Closed-walk bounds for the Γ-matrix Kitaev model on a bond-depleted simple cubic lattice, K = (2, 3, 3)

Spins 3/2, each with five anticommuting Hermitian matrices Γ that square to 1, sit on an infinite simple cubic lattice with 1/6 of its bonds removed. Its 3D cell has eight sites (A1 to A8), and A3(0,0,−1) is A3 shifted by (0,0,−1) cells. Each cell's 20 bonds form three symmetry classes:
class 1, K₁ = 2: A1–A3, A1–A3(0,0,−1), A2–A5, A2–A5(0,0,−1), A4–A8, A4–A8(0,−1,0), A6–A7, A6–A7(0,1,0) (making chains)
class 2, K₂ = 3: A1–A2, A3–A5, A4–A7, A6–A8 (making dimers)
class 3, K₃ = 3: A1–A4, A1–A6(1,−1,0), A2–A7(1,0,0), A2–A8, A3–A7, A3–A8(1,−1,1), A4–A5(−1,0,−1), A5–A6 (making chains)
A site uses a different Γ for each of its bonds in H = Σ K ΓᵢΓⱼ. Bound the ground-state energy per site, e, without assuming a flux sector.

Bounds are rounded outwards (lower ones down, upper ones up), and any percentage after “over” down. Gaps come from the printed bounds.

Kitaev's mapping turns H into free Majorana fermions with conserved bond signs uᵢⱼ = −uⱼᵢ = ±1. For the best signs, e = −⟨|ε|⟩/2, averaged over the eigenvalues ε of Mᵢⱼ = iKuᵢⱼ. Row sums show |ε| ≤ 13. The moments μₙ = ⟨εⁿ⟩ count closed walks, and odd loops cancel against their reverses. Let w₁, w₂ be the mean product of iu around these loops, from −1 (π flux) to 1:
w₁: A1–A3–A7–A4, eight squares a cell
w₂: A1–A2–A5–A3, four squares a cell
With ΣK² = 35 at A1,
  μ₂ = 35
  μ₄ = 2175 + 432w₁ + 144w₂
  μ₆ = 161255 + 70632w₁ + 24624w₂ + 23544v
where −1 ≤ v ≤ 1 averages the 52 further loops a cell that 6 steps can trace.

Cauchy–Schwarz gives e ≥ −√μ₂/2 ≥ −2.9581. An even polynomial that touches t = |ε| from above at 5 and 8 uses more:
  334400 + 26601t² − 218t⁴ + t⁶ − 175760t = (t − 5)²(t − 8)²(209 + 26t + t²) ≥ 0.
Averaging gives 175760⟨|ε|⟩ ≤ 952540 − 23544w₁ − 6768w₂ + 23544v, which is at most 1006396, at w₁ = −1, w₂ = −1 and v = 1. So e ≥ −251599/87880 > −2.8630.

For a trial sector, take u = 1 along each bond as listed, but −1 on A1–A2, A4–A7 and A3–A8(1,−1,1), repeated in every cell. Then w₁ = −1 and w₂ = −1, and this sector has μ₄ = 1599 and μ₆ = 81767. Hölder's inequality gives e ≤ −√(μ₂³/μ₄)/2 ≤ −2.5890, and polynomials under |ε| of degree 8 and 32 give −2.7678 and −2.8139. An uncertified band sum is −2.8147.

Any even polynomial above |ε| on [0, 13] bounds e from below once every loop is given its worst flux. A linear program picks one of each degree, and Sturm's theorem checks it. The last two columns describe the uncertified optimum, and like the gap they use the loop relations.
degree | loop types | e ≥ | with loop relations | relative gap to −2.8139 | touches at t | w₁, w₂
2 | 0 | −2.9581 | −2.9581 | 5.1% | 5.9 | –
4 | 2 | −2.9124 | −2.9124 | 3.5% | 5.7, 13.0 | −1, −1
6 | 10 | −2.8627 | −2.8302 | 0.58% | 4.0, 7.4 | −0.98, −0.98
8 | 37 | −2.8627 | −2.8275 | 0.48% | 3.8, 7.3, 13.0 | −1, −1
10 | 236 | −2.8627 | −2.8216 | 0.27% | 3.5, 6.9, 8.5 | −0.99, −0.99
The 6114 loop relations at degree 10 are among the linear inequalities that follow when two loops' signs fix that of a third.

The best lower bound is the table's entry for degree 10 with loop relations, from a separate polynomial that isn't printed. So −2.8216 ≤ e ≤ −2.8139. At degree 10 with the loop relations, w₁ ≥ −0.91 would force e ≥ −2.8133, so over 95% of those squares have π flux; and w₂ ≥ −0.83 would force e ≥ −2.8133, so over 91% of those squares have π flux.